Vibrational levels v = 0 to 6 of ⁷¹Ga²⁷Al

The ³Σ⁻ state of ⁷¹Ga²⁷Al, not rotating and with electron spin ignored, is modelled in cm⁻¹ on the whole line by

H = −1.458 d²/dx² + V, V = 14720y² + 200y³ − 300y⁴ − 300y⁵ + 700y⁶, y = 1 − e⁻ˣ < 1.

Here x = 1.3(r − 2.457) for a bond length r in Å, and the reduced mass 19.546 u gives the kinetic coefficient K = 1.458. V was fitted to CCSD(T)/def2-TZVPP energies from 2.20 to 2.94 Å (rms error 0.5 cm⁻¹ about its unrounded minimum) and made to keep a single well outside that range; the rounded numbers define H.

Enclose the eigenvalues E₀ < … < E₆. Could a single Morse curve have these 7 levels? All claims are about this model, not about experiment.

Bounds, including derived ones and any figure marked "at least", are rounded outwards (lower ones down, upper ones up). Unless stated otherwise, widths and differences come from the printed numbers.

A lower bound on E₆ from a trial function needs one on E₇ first. The Morse curve M = 14680(y + 0.0008)² − 3 lies under V, since V − M ≈ 2.991 − 23.49y + 40y² + 200y³ − 300y⁴ − 300y⁵ + 700y⁶ is never negative for y ≤ 1 (Sturm's theorem). Its levels, 292.8324(v + ½) − 1.458(v + ½)² − 3, are lower bounds by the min–max principle: E₀ ≥ 143.0, E₁ ≥ 432.9, E₂ ≥ 719.9, E₃ ≥ 1004.0, E₄ ≥ 1285.2, E₅ ≥ 1563.4, E₆ ≥ 1838.8 and E₇ ≥ 2111.2.

As trial functions take φ_v = exp(−(99.945 − v)x − 100.4e⁻ˣ) L_v^(199.89 − 2v)(200.8e⁻ˣ), with L a Laguerre polynomial. They are the eigenfunctions of a Morse curve close to 14697(y + 0.000448)², and their mean energies ε and variances σ² are rational. Kato's inequalities, ε − σ²/(β − ε) ≤ E_v ≤ ε + σ²/(ε − α) for E_(v−1) ≤ α < ε < β ≤ E_(v+1), pass each level's best bound so far to its neighbour. Going down, the first step is 1842.51527 − 1.996/(2111.2 − 1842.51527) for E₆. Going up from E₀ ≤ 146.1197, the first step is 436.17429 + 1.160/290.05459 for E₁.

v | ε | σ² | lower | upper
0 | 146.11968 | 0.5580 | 146.1177 | 146.1197
1 | 436.17429 | 1.160 | 436.1702 | 436.1783
2 | 723.29246 | 1.126 | 723.2884 | 723.2964
3 | 1007.48005 | 0.9145 | 1007.4767 | 1007.4833
4 | 1288.74273 | 0.8540 | 1288.7396 | 1288.7458
5 | 1567.08602 | 1.169 | 1567.0817 | 1567.0903
6 | 1842.51527 | 1.996 | 1842.5078 | 1842.5226

Lehmann's method uses all functions at once: if (H − λ)(H − 2111.2) is negative on a j-dimensional space, at least j levels lie between λ and 2111.2, and as at most 7 lie below that, E_(7−j) > λ. Take exp(−(93.945 + k)x − 100.4e⁻ˣ) for k = 0, …, N − 1, which span φ₀ to φ₆ at N = 7. With Ritz values from above, the widths for some of the levels, in parts per million of the fundamental (290.1 cm⁻¹), are as follows. The first row is the table above, and the others are taken before rounding. Only the first row's time includes optimizing the exponents.

functions | E₀ | E₁ | E₃ | E₄ | E₅ | E₆ | time
one each | 6.9 | 28 | 23 | 21 | 30 | 51 | 800 ms
N = 7 | <0.001 | <0.001 | 0.55 | 2.3 | 5.5 | 20 | 8 ms
N = 11 | <0.001 | <0.001 | <0.001 | <0.001 | 0.016 | 0.24 | 10 ms
N = 15 | <0.001 | <0.001 | <0.001 | <0.001 | <0.001 | <0.001 | 20 ms

For v = 2 and 3, ε is provably below E_v (by up to 0.00041), so the mean alone would have been a false upper bound. The best of these enclosures for ⁷¹Ga²⁷Al, rounded outwards, are:

v | E_v | E_v − 2E_(v−1) + E_(v−2)
0 | [146.11787, 146.11788] | –
1 | [436.17403, 436.17404] | –
2 | [723.29287, 723.29288] | [−2.93734, −2.93730]
3 | [1007.48043, 1007.48044] | [−2.93130, −2.93126]
4 | [1288.74259, 1288.74260] | [−2.92542, −2.92538]
5 | [1567.08502, 1567.08503] | [−2.91975, −2.91971]
6 | [1842.51319, 1842.51320] | [−2.91428, −2.91424]

A Morse spectrum has equal second differences, so these levels are not one. Extrapolating it from the lowest three gives 15E₂ − 24E₁ + 10E₀ for v = 6. That lies in [1842.39479, 1842.39528], and is too low by at least 0.11 cm⁻¹.

Gaps and ratios use the printed bounds unless stated. Intermediate decimals and uncertified values are each rounded from full precision.